Beyond T2 with three-electron density matrices: the tetrazolide ion (CHN₄⁻) with C–H at 1.8 Å, (8e, 8o)

The model geometry is planar C2v, with these bond lengths in Å: C–N1, C–N4 1.33; N1–N2, N3–N4 1.33; N2–N3 1.30; C–H 1.08. Angle: N4–C–N1 112°. From there C–H is set to 1.8 Å, the pieces moving rigidly. H is the Coulomb Hamiltonian of 8 electrons in the 8 natural orbitals of a ¹A₁ CASSCF/6-31G solution, with 14 inner orbitals (7 a₁, 1 b₁, 6 b₂) kept full. This finite model is defined by its integrals in double precision, and its lower bounds say nothing about the continuum.

Orbitals (C2v labels; main atomic weights):
1 (a₁): σ(N2–N3); N2/N3 2p 90%
2 (a₂): π(N1–N2, N3–N4); N1/N4 2p 77%, N2/N3 2p 22%
3 (b₁): π(N2–N3); N2/N3 2p 93%
4 (a₁): σ(C–H); H 1s 51%, C 2p 34%
5 (a₁): σ*(C–H); H 1s 49%, C 2p 32%
6 (a₂): π*(N–N); N2/N3 2p 77%, N1/N4 2p 21%
7 (b₁): π*(C–N); N1/N4 2p 49%, C 2p 43%
8 (b₂): σ*(N2–N3); N2/N3 2p 69%, N2/N3 2s 26%

The determinant Φ with occupations |22220000⟩ lies at −255.9005 hartree. E is H's lowest singlet eigenvalue, in millihartree (mEh) from there, and −E will be called the correlation energy. How much of the gap that the two-electron conditions leave do the four three-electron conditions close, and which of them matter?

Energy bounds are rounded outwards (lower ones down, upper ones up). The gaps and percentages that follow come from the printed numbers, except the last sentence's shares, which are rounded to add up to 100%.

⟨H⟩ is linear in the one- and two-electron density matrices (the moments), so its minimum under conditions that every state obeys is a lower bound, here certified in interval arithmetic. The minimizing moments are called the optimum. With annihilators a, occupations n = a†a and their total N, ⟨B†B⟩ ≥ 0 for any linear combination B of monomials aa (D), a†a† (Q) or a†a (G). For aaa (T1) or a†aa (T2), the three-electron terms cancel in ⟨B†B + BB†⟩ ≥ 0. The moments are spin-invariant, and obey the sum rules ⟨X(N − 8)⟩ = ⟨XS_z⟩ = 0 for X = 1 or a†a.

Full CI (468 ¹A₁ functions) gives a state Ψ with the leading weights |22220000⟩ 0.870, |22202000⟩ 0.064, |22020200⟩ 0.018, |12120101⟩ 0.012, |20220020⟩ 0.012, |21120110⟩ 0.0077. Ψ proves E ≤ −138.3507 and is numerically exact, so a lower bound's gap to that is its own slack. With two-electron moments alone:
conditions | E ≥ | gap | gap over −E | seconds
DQG | −150.93 | 12.5793 | 9.1% | 0.2
DQG+T1 | −141.19 | 2.8393 | 2.1% | 0.3
DQG+T1+T2 | −138.914 | 0.5633 | 0.41% | 1.6

T1 and T2 each ask only that a sum of two squares be positive. With three-electron moments as further unknowns, each square can be held positive alone: ⟨B†B⟩ ≥ 0 for B of type aaa (D3) and a†a†a† (Q3), which add up to T1, and a†aa (E3) and a†a†a (F3), which add up to T2. The sum rules, now also with X = a†a†aa, tie the 56 electron triples to the 28 pairs. The unknowns grow from 319 to 4,361, and the new conditions are matrices of these sizes, by spatial symmetry.
operators | a₁ | a₂ | b₁ | b₂
D3, Q3, spin 1/2 | 43 | 42 | 42 | 41
D3, Q3, spin 3/2 | 11 | 14 | 14 | 17
E3, F3, spin 1/2 | 132 | 128 | 128 | 124
E3, F3, spin 3/2 | 54 | 56 | 56 | 58

Each line below adds some of them to DQG+T1+T2. An eigenvalue is the least value of a condition's mean square over B with coefficients of norm 1, and the last column has those below −10⁻⁵ of the conditions left out, at the optimum found. That optimum is uncertified. Its three-electron moments do not enter ⟨H⟩ and need not be unique, so one violated inequality can sometimes be mended at no cost, even where the whole condition cannot.
added | E ≥ | gap over −E | share of the DQG+T1+T2 gap closed | seconds | eigenvalues
D3 and Q3 | −138.913 | 0.41% | 0.2% | 86 | E3 −0.0039, F3 −0.0046
E3 | −138.4916 | 0.10% | 75% | 72 | D3 −0.00005, Q3 −0.0012, F3 −0.0019
F3 | −138.4839 | 0.096% | 76% | 60 | D3 −0.0014, Q3 −0.00003, E3 −0.0021
E3 and F3 | −138.3973 | 0.034% | 92% | 63 | D3 −0.00002, Q3 −0.00001
all four | −138.3954 | 0.032% | 92% | 60 | –

With D3 and Q3, the optimum violates F3, for example on orbitals 1 [σ(N2–N3)], 3 [π(N2–N3)], 4 [σ(C–H)], 6 [π*(N–N)] and 8 [σ*(N2–N3)]. Take B₁ = a†₄↑a†₈↓a₄↓ and B₂ = a†₁↓a†₃↑a₆↓.
rounded mean of | Ψ | optimum
B₁†B₁ = (1−n₄↑)n₄↓(1−n₈↓) = n₄↓ − n₄↑n₄↓ − n₄↓n₈↓ + n₄↑n₄↓n₈↓ | 0.0004 | 0.0006
B₂†B₂ = (1−n₁↓)(1−n₃↑)n₆↓ | 0.0010 | 0.0005
B₁†B₂ = a†₄↓a₈↓a₄↑a†₁↓a†₃↑a₆↓ = −a†₁↓a†₃↑a†₄↓a₈↓a₆↓a₄↑ | 0.0000 | 0.0014
In the last column the cross term's size exceeds the Cauchy–Schwarz limit √(0.0006×0.0005) = 0.0005. For B = B₁ − B₂, ⟨B†B⟩ = 0.0006 + 0.0005 − 2×0.0014 = −0.0017, against 0.0014 in Ψ. T2 lets this pass, because the optimum's ⟨BB†⟩ is about 0.95, which makes up for it. Imposing this 2×2 block alone gains next to nothing.

With E3, the optimum violates F3, for example on orbitals 1 [σ(N2–N3)], 2 [π(N1–N2, N3–N4)], 4 [σ(C–H)], 5 [σ*(C–H)] and 6 [π*(N–N)]. Take B₁ = a†₅↑a†₅↓a₁↓, B₂ = a†₄↑a†₄↓a₁↓ and B₃ = a†₁↑a†₂↑a₆↑.
rounded mean of | Ψ | optimum
B₁†B₁ = n₁↓(1−n₅↑)(1−n₅↓) = n₁↓ − n₁↓n₅↑ − n₁↓n₅↓ + n₁↓n₅↑n₅↓ | 0.9181 | 0.9180
B₂†B₂ = n₁↓(1−n₄↑)(1−n₄↓) | 0.0674 | 0.0673
B₃†B₃ = (1−n₁↑)(1−n₂↑)n₆↑ | 0.0002 | 0.0002
B₁†B₂ = n₁↓a†₄↑a†₄↓a₅↓a₅↑ | −0.2485 | −0.2485
B₁†B₃ = a†₁↓a₅↓a₅↑a†₁↑a†₂↑a₆↑ = −a†₁↑a†₁↓a†₂↑a₆↑a₅↓a₅↑ | 0.0000 | 0.0000
B₂†B₃ = a†₁↓a₄↓a₄↑a†₁↑a†₂↑a₆↑ = −a†₁↑a†₁↓a†₂↑a₆↑a₄↓a₄↑ | 0.0000 | −0.0009
For B = B₁ + 4B₂ + 4B₃, the last column gives ⟨B†B⟩ = 0.9180 + 16×0.0673 + 16×0.0002 − 8×0.2485 + 8×0.0000 − 32×0.0009 = −0.0188, against 0.0117 in Ψ. T2 lets this pass, because the optimum's ⟨BB†⟩ is about 15, which makes up for it. Imposing this 3×3 block alone gains next to nothing.

With F3, the optimum violates E3, for example on orbitals 2 [π(N1–N2, N3–N4)], 4 [σ(C–H)], 5 [σ*(C–H)], 6 [π*(N–N)] and 8 [σ*(N2–N3)]. Take B₁ = a†₆↓a₄↓a₄↑, B₂ = a†₆↓a₅↓a₅↑ and B₃ = a†₂↓a₈↓a₈↑.
rounded mean of | Ψ | optimum
B₁†B₁ = n₄↑n₄↓(1−n₆↓) = n₄↑n₄↓ − n₄↑n₄↓n₆↓ | 0.8980 | 0.8979
B₂†B₂ = n₅↑n₅↓(1−n₆↓) | 0.0658 | 0.0657
B₃†B₃ = (1−n₂↓)n₈↑n₈↓ | 0.0002 | 0.0002
B₁†B₂ = (1−n₆↓)a†₄↑a†₄↓a₅↓a₅↑ | −0.2431 | −0.2431
B₁†B₃ = a†₄↑a†₄↓a₆↓a†₂↓a₈↓a₈↑ = −a†₂↓a†₄↑a†₄↓a₈↓a₈↑a₆↓ | 0.0000 | 0.0002
B₂†B₃ = a†₅↑a†₅↓a₆↓a†₂↓a₈↓a₈↑ = −a†₂↓a†₅↑a†₅↓a₈↓a₈↑a₆↓ | 0.0000 | −0.0008
For B = B₁ + 4B₂ + 4B₃, the last column gives ⟨B†B⟩ = 0.8979 + 16×0.0657 + 16×0.0002 − 8×0.2431 + 8×0.0002 − 32×0.0008 = −0.0165, against 0.0092 in Ψ. T2 lets this pass, because the optimum's ⟨BB†⟩ is about 16, which makes up for it. Imposing this 3×3 block alone gives E ≥ −138.4836, closing 0.2% of the gap of that rung.

The optima can be compared with Ψ. In this selection, n with no arrow counts both spins, and S is an orbital's spin.
rounded mean of | Ψ | all four | DQG+T1+T2 | DQG
n₁ | 1.972 | 1.972 | 1.972 | 1.968
n₂ | 1.957 | 1.957 | 1.956 | 1.940
n₃ | 1.935 | 1.935 | 1.934 | 1.926
n₄ | 1.863 | 1.862 | 1.862 | 1.857
n₅ | 0.137 | 0.137 | 0.138 | 0.145
n₆ | 0.071 | 0.071 | 0.071 | 0.075
n₇ | 0.037 | 0.037 | 0.038 | 0.056
n₈ | 0.028 | 0.028 | 0.028 | 0.032
a†₅↑a†₅↓a₄↓a₄↑ | −0.252 | −0.252 | −0.252 | −0.252
a†₆↑a†₆↓a₃↓a₃↑ | −0.140 | −0.140 | −0.140 | −0.142
a†₇↑a†₇↓a₂↓a₂↑ | −0.114 | −0.114 | −0.115 | −0.138
S₁·S₈ | −0.009 | −0.009 | −0.009 | −0.010
S₃·S₆ | −0.007 | −0.007 | −0.007 | −0.007

So −138.3954 ≤ E ≤ −138.3507. The three-electron conditions divide the gap by about 0.5633/0.0447 = 13, for 38 times the run time. What is left is the sum of the certificate's squares in Ψ. In the one found, before rounding, E3 holds 51%, F3 holds 44%, Q3 holds 3% and the others 2%.